First stop band for sound in a laminate of three layers

Longitudinal waves cross an infinite laminate of period 1, obeying −(p u′)′ = λ w u with λ = (2πν)². Its layers have thicknesses d = 0.2, 0.7 and 0.1, moduli p = 1, 50 and 2, and densities w = 5, 3 and 5. Bound the frequencies ν₁ and ν₂ at the edges of the first gap.

Bounds are rounded outwards (lower ones down, upper ones up). Percentages come from the printed numbers, and those after “at least” are rounded down.

The edges are the two lowest antiperiodic eigenvalues λⱼ = 1/xⱼ, and by Hadamard's theorem the period's transfer matrix has (2 + tr T)/4 = Π(1 − λxⱼ). A layer with r = d/p, m = wd and φ² = λrm multiplies (u, pu′) by [[cos φ, r sin φ/φ], [−λm sin φ/φ, cos φ]]. The running product T is a power series with exact rational coefficients, shown here cut short and rounded:

through layer | r | m | T₁₁ | T₁₂ | T₂₁ | T₂₂
1 | 0.2 | 1 | 1 − 0.1λ + 0.0016667λ² | 0.2 − 0.0066667λ | −λ + 0.033333λ² | 1 − 0.1λ + 0.0016667λ²
2 | 0.014 | 2.1 | 1 − 0.1287λ + 0.0037079λ² | 0.214 − 0.011075λ | −3.1λ + 0.26832λ² | 1 − 0.5347λ + 0.019231λ²
3 | 0.05 | 0.5 | 1 − 0.2962λ + 0.019405λ² | 0.264 − 0.0406936λ | −3.6λ + 0.37351λ² | 1 − 0.6542λ + 0.031924λ²

The full, unrounded product has
(2 + tr T)/4 ≈ 1 − 0.2376 λ + 0.01283217 λ² − 0.0002632055 λ³ + 2.852259×10⁻⁶ λ⁴ − 1.915468×10⁻⁸ λ⁵ + …

The xⱼ are the Green's operator's eigenvalues, all positive, and Newton's identities give its traces sₙ = Σ xⱼⁿ:
s₁ = Σr Σm/4 = 0.264×3.6/4 = 0.2376
s₂ ≈ 0.2376 s₁ − 0.01283217 × 2 ≈ 0.03078942
s₃ ≈ 0.2376 s₂ − 0.01283217 s₁ + 0.0002632055 × 3 ≈ 0.005056259
s₄ ≈ 0.2376 s₃ − 0.01283217 s₂ + 0.0002632055 s₁ − 2.852259×10⁻⁶ × 4 ≈ 0.0008574007
s₅ ≈ 0.2376 s₄ − 0.01283217 s₃ + 0.0002632055 s₂ − 2.852259×10⁻⁶ s₁ + 1.915468×10⁻⁸ × 5 ≈ 0.0001463577

Since x₁ ≤ s₁, ν₁ ≥ 0.326 (Lyapunov, Krein). The ratio sₙ/sₙ₋₁ bounds x₁ from below, being a weighted mean of the xⱼ. Likewise the roots of (s₃ − xs₂)(s₅ − xs₄) = (s₄ − xs₃)² are Ritz values, and bound x₁ and x₂ from below. From these s₂ to s₅, x² − 0.205288x + 0.00586531 ≈ 0, so x₁ ≥ 0.17098 and x₂ ≥ 0.0343. Each leaves less of s₅ for the other: x₁⁵ + x₂⁵ ≤ s₅, with x₂ ≤ x₁, gives x₁ ≤ 0.17103 and x₂ ≤ 0.0472. The exact traces confirm all four. Without rounding, in terms of ν = 1/(2π√x), and ending at other traces, against a true gap of about 0.4342 (uncertified, from the roots of 2 + tr T):

last trace | ν₁ | ν₂ | share of the gap proved
1 | ≥ 0.326 | ≥ 0.461 | none
2 | [0.379, 0.443] | ≥ 0.462 | 4.38%
3 | [0.3841, 0.3928] | ≥ 0.543 | 34.6%
4 | [0.38475, 0.38569] | [0.630, 1.146] | 56.3%
5 | [0.384851, 0.384894] | [0.740, 0.860] | 81.8%
6 | [0.3848584, 0.3848603] | [0.796, 0.827] | 94.7%
7 | [0.3848587, 0.3848589] | [0.8140, 0.8205] | 98.8%
8 | [0.3848587, 0.3848588] | [0.8179, 0.8194] | 99.7%
9 | [0.3848587, 0.3848588] | [0.81881, 0.81912] | 99.9%

Nine traces take 31 ms and forbid 0.3848588 < ν < 0.81881, a band 72% as wide as its central frequency. By their upper bounds, the two edges supply at least 71% and 15% of s₁, and 98% and 1.0% of s₃. The travel time is Σ√(rm) ≈ 0.447 + 0.171 + 0.158, so Bragg's condition gives ν ≈ 0.644, inside the gap.